The best order of 7 unequal ions in a linear harmonic trap

7 classical particles move on the x axis: 4 of kind A (charge q = 1, trap energy 0.5x²), 2 of kind B (charge q = 3, trap energy 1.5x² + 0.3x) and 1 of kind C (charge q = 3, trap energy 1.5x² − 1.5x). A pair at distance r adds qq′/r. Find the order in the ground state, and enclose its energy E₀.

Bounds, including the cost of other orders, are rounded outwards (lower ones down, upper ones up), and the closest rival's energy down and its slack up. Percentages come from the printed bounds.

In a fixed order each pair energy is convex in x′ − x, so it lies above its tangent at trial positions, a constant force qq′/r². The particles then decouple. With G the net force on one from the others and the linear term, minimizing kx²/2 − Gx, where k = q, gives E ≥ E_trial − Σ (kx − G)²/(2k) for that whole order. Take AABBAAC at −3.06, −2.27, −1.26, −0.01, 0.89, 1.52, 2.55. For each later particle, a row gives the distance, the pair energy and the force on that particle.
A₁ | 0.79, 1.2658, 1.6023 | 1.8, 1.6667, 0.9259 | 3.05, 0.9836, 0.3225 | 3.95, 0.2532, 0.0641 | 4.58, 0.2183, 0.0477 | 5.61, 0.5348, 0.0953
A₂ | 1.01, 2.9703, 2.9409 | 2.26, 1.3274, 0.5874 | 3.16, 0.3165, 0.1001 | 3.79, 0.2639, 0.0696 | 4.82, 0.6224, 0.1291
B₃ | 1.25, 7.2, 5.76 | 2.15, 1.3953, 0.649 | 2.78, 1.0791, 0.3882 | 3.81, 2.3622, 0.62
B₄ | 0.9, 3.3333, 3.7037 | 1.53, 1.9608, 1.2816 | 2.56, 3.5156, 1.3733
A₅ | 0.63, 1.5873, 2.5195 | 1.66, 1.8072, 1.0887
A₆ | 1.03, 2.9126, 2.8278
particle | G | kx | slack
A₁ | −3.0578 | −3.06 | 2.4×10⁻⁶
A₂ | −2.2248 | −2.27 | 0.0010
B₃ | −3.8504 | −3.78 | 0.00083
B₄ | 0.0113 | −0.03 | 0.00028
A₅ | 0.9087 | 0.89 | 0.00017
A₆ | 1.4788 | 1.52 | 0.00085
C₇ | 7.6342 | 7.65 | 4.2×10⁻⁵
The rows' pair energies sum to 4.9224 + 5.5005 + 12.0366 + 8.8097 + 3.3945 + 2.9126, and the trap adds 16.7388. The minimum for AABBAAC is therefore in [54.3119, 54.3152].

trial for AABBAAC | lower | upper | gap/E₀
equal spacing 0.9 from −2.9, matched to the equilibrium | 35 | 56 | 39%
equilibrium rounded to 0.1 | 54.12 | 54.35 | 0.42%
equilibrium rounded to 0.01 | 54.3119 | 54.3152 | 0.0061%
equilibrium rounded to 0.001 | 54.314887 | 54.314921 | 6.3×10⁻⁵%

The closest rival, AABABAC, taken at −3.07, −2.28, −1.29, −0.39, 0.5, 1.45, 2.52, has the unbalanced forces 0.001, −0.049, 0.046, 0.076, −0.11, 0.07, −0.034, so it can't go below its energy less its slack, 54.453 − 0.010 = 54.443. Certifying all 105 orders at their equilibria, in interval arithmetic, took 0.2 s. The table has the lowest 14 and the highest two.
rank | order | spacings | E, at least
1 | AABBAAC | 0.79, 1.00, 1.25, 0.90, 0.63, 1.03 | 54.314917
2 | AABABAC | 0.79, 1.00, 0.90, 0.88, 0.96, 1.06 | 54.453
3 | ABABAAC | 1.17, 0.93, 0.89, 0.89, 0.62, 1.03 | 54.467
4 | ABBAAAC | 1.18, 1.29, 0.87, 0.58, 0.60, 1.01 | 54.480
5 | AAABBAC | 0.77, 0.66, 0.92, 1.24, 0.97, 1.07 | 54.481
6 | AABBACA | 0.79, 1.01, 1.26, 0.93, 0.99, 1.14 | 54.522
7 | ABBAACA | 1.18, 1.30, 0.89, 0.60, 0.95, 1.13 | 54.637
8 | ABABACA | 1.17, 0.94, 0.90, 0.92, 0.99, 1.14 | 54.666
9 | ABAABAC | 1.16, 0.91, 0.58, 0.86, 0.95, 1.06 | 54.703
10 | AABABCA | 0.79, 1.00, 0.91, 0.90, 1.38, 1.15 | 54.766
11 | AAABBCA | 0.77, 0.66, 0.92, 1.26, 1.39, 1.15 | 54.807
12 | AAABABC | 0.76, 0.66, 0.91, 0.89, 0.90, 1.48 | 54.840
13 | BABAAAC | 0.99, 0.91, 0.86, 0.58, 0.60, 1.01 | 54.900
14 | AABAABC | 0.79, 0.99, 0.88, 0.58, 0.87, 1.47 | 54.909
104 | CAAABAB | 0.86, 0.55, 0.53, 0.80, 0.89, 0.95 | 63.81
105 | CAAAABB | 0.86, 0.54, 0.52, 0.52, 0.81, 1.31 | 64.28
The first equilibrium's energy is at most 54.314918. So 54.314917 ≤ E₀ ≤ 54.314918, and the ground state is AABBAAC. Any other order costs at least 0.13 more, about 0.24% of E₀.